Is there a gap in a qutrit chain with the move 01 ↔ 02 ↔ 10?

Each site of an infinite chain has the states |0⟩, |1⟩, |2⟩, and H = Σhᵢ, where hᵢ acts on 2 consecutive sites as P₁ + P₂, with orthogonal projectors on
P₁: 3|01⟩ − 2|02⟩ + 2|10⟩
P₂: the span of |11⟩, |20⟩
Bound Δ, the infimum of the positive spectrum over all finite defects and domain walls between zero-energy states.

All bounds are rounded outwards (lower ones down, upper ones up). The percentage width comes from the printed bounds, as does the factor after “at least”, which is rounded down.

The moves conserve the count N(1) + N(2). Up to period 3, the repeating patterns on which no term acts are 0, 2, 12 and 122.

Upper bounds. H maps a finite defect in such patterns only to other shapes and positions of it, and any positive level among these is at least Δ (z is the Bloch phase per step, tried at ±1). A search of hundreds of defects for low levels gave these examples:
- …222 000… cannot move. On it H = 1.
- …000 1 000… and …000 2 000… form a closed class, which travels in steps of 1. On it 17H = [[13+6z+6z⁻¹,−6−4z⁻¹], [−6−4z,21]]. At z = −1 the lowest level is (11 − 2√26)/17 ≤ 0.0471742.

On 3 sites, h₁+h₂ splits the strings on which it acts into connected classes:
001 002 010 020 100: [[9,−6,6,0,0], [−6,4,−4,0,0], [6,−4,13,−6,6], [0,0,−6,21,−4], [0,0,6,−4,4]]/17, characteristic polynomial x²(x − 1)(289x² − 578x + 185), eigenvalues 0 (×2), (17 − 2√26)/17, 1, (17 + 2√26)/17
011 012 021 022 101 102 110: [[26,0,−6,0,6,0,0], [0,9,0,−6,0,6,0], [−6,0,4,0,−4,0,0], [0,−6,0,4,0,−4,0], [6,0,−4,0,13,−6,6], [0,6,0,−4,−6,8,−4], [0,0,0,0,6,−4,21]]/17, characteristic polynomial x²(x − 1)(4913x⁴ − 19652x³ + 24837x² − 10370x + 1028), eigenvalues 0 (×2), 0.142, 0.543, 1, 1.46, …
111: 2
112 (and 4 more with this spectrum): 1
201 202 210: [[26,−6,6], [−6,21,−4], [6,−4,4]]/17, characteristic polynomial (x − 1)(17x² − 34x + 4), eigenvalues (17 − √221)/17, 1, (17 + √221)/17

Lower bounds. Let εₘ be the least nonzero level of m consecutive terms with open ends. Terms more than 1 apart commute, so their products are ≥ 0, and ‖h‖ ≤ 1. Squaring the block and adding its translates, as Knabe did, then gives Δ ≥ (mεₘ − 1)/(m − 1), which no length below makes positive. More flexibly, a semidefinite program makes Σᵢⱼhᵢhⱼ/(m − |i − j|) − γΣhᵢ/m + Y⊗1 − 1⊗Y ≥ 0 on the block, where Y acts on the excited states of m − 1 terms, within each class of strings that they connect. Over all translates Y cancels and only distant products are missing, so H² ≥ γH and Δ ≥ γ.
m | largest matrix | εₘ ≥ | in the class of | unknowns in Y | γ | seconds
2 | 7 | 0.1255 | 201 | 3 | fails (≈ −0.66) | 0.02
3 | 17 | 0.1027 | 0111 | 33 | 0.0196 | 0.1
4 | 49 | 0.1027 | 01111 | 283 | 0.0471741 | 0.4
5 | 129 | 0.1027 | 011111 | – | not run | 0.1
6 | 351 | 0.0964 | 0000011 | – | not run | 0.6

What mattered at m = 4. Each version of that inequality is limited by a worst block state (uncertified), whose products at distance 0, 1, … add up to about the best γ, in units of its energy. With Y = 0 it has ≈0, ≈0, 50, 50% of its energy on successive terms (averaged over degenerate states), whereas Y forces equal shares.
version | % of its energy in the leading parts of h | products by distance | γ
Y = 0 | P₁: 50, P₂: 50 | 1.000, −1.166, ≈0, ≈0 | none
no products beyond distance 1 | P₁: 59, P₂: 41 | 1.000, −1.201 | none
full | P₁: 79, P₂: 21 | 1.0000, −0.9528, ≈0, ≈0 | 0.0471741

So 0.0471741 ≤ Δ ≤ 0.0471742, a width of under 0.001% of the upper bound. The level ε₆ exceeds Δ by a factor of at least 2.0.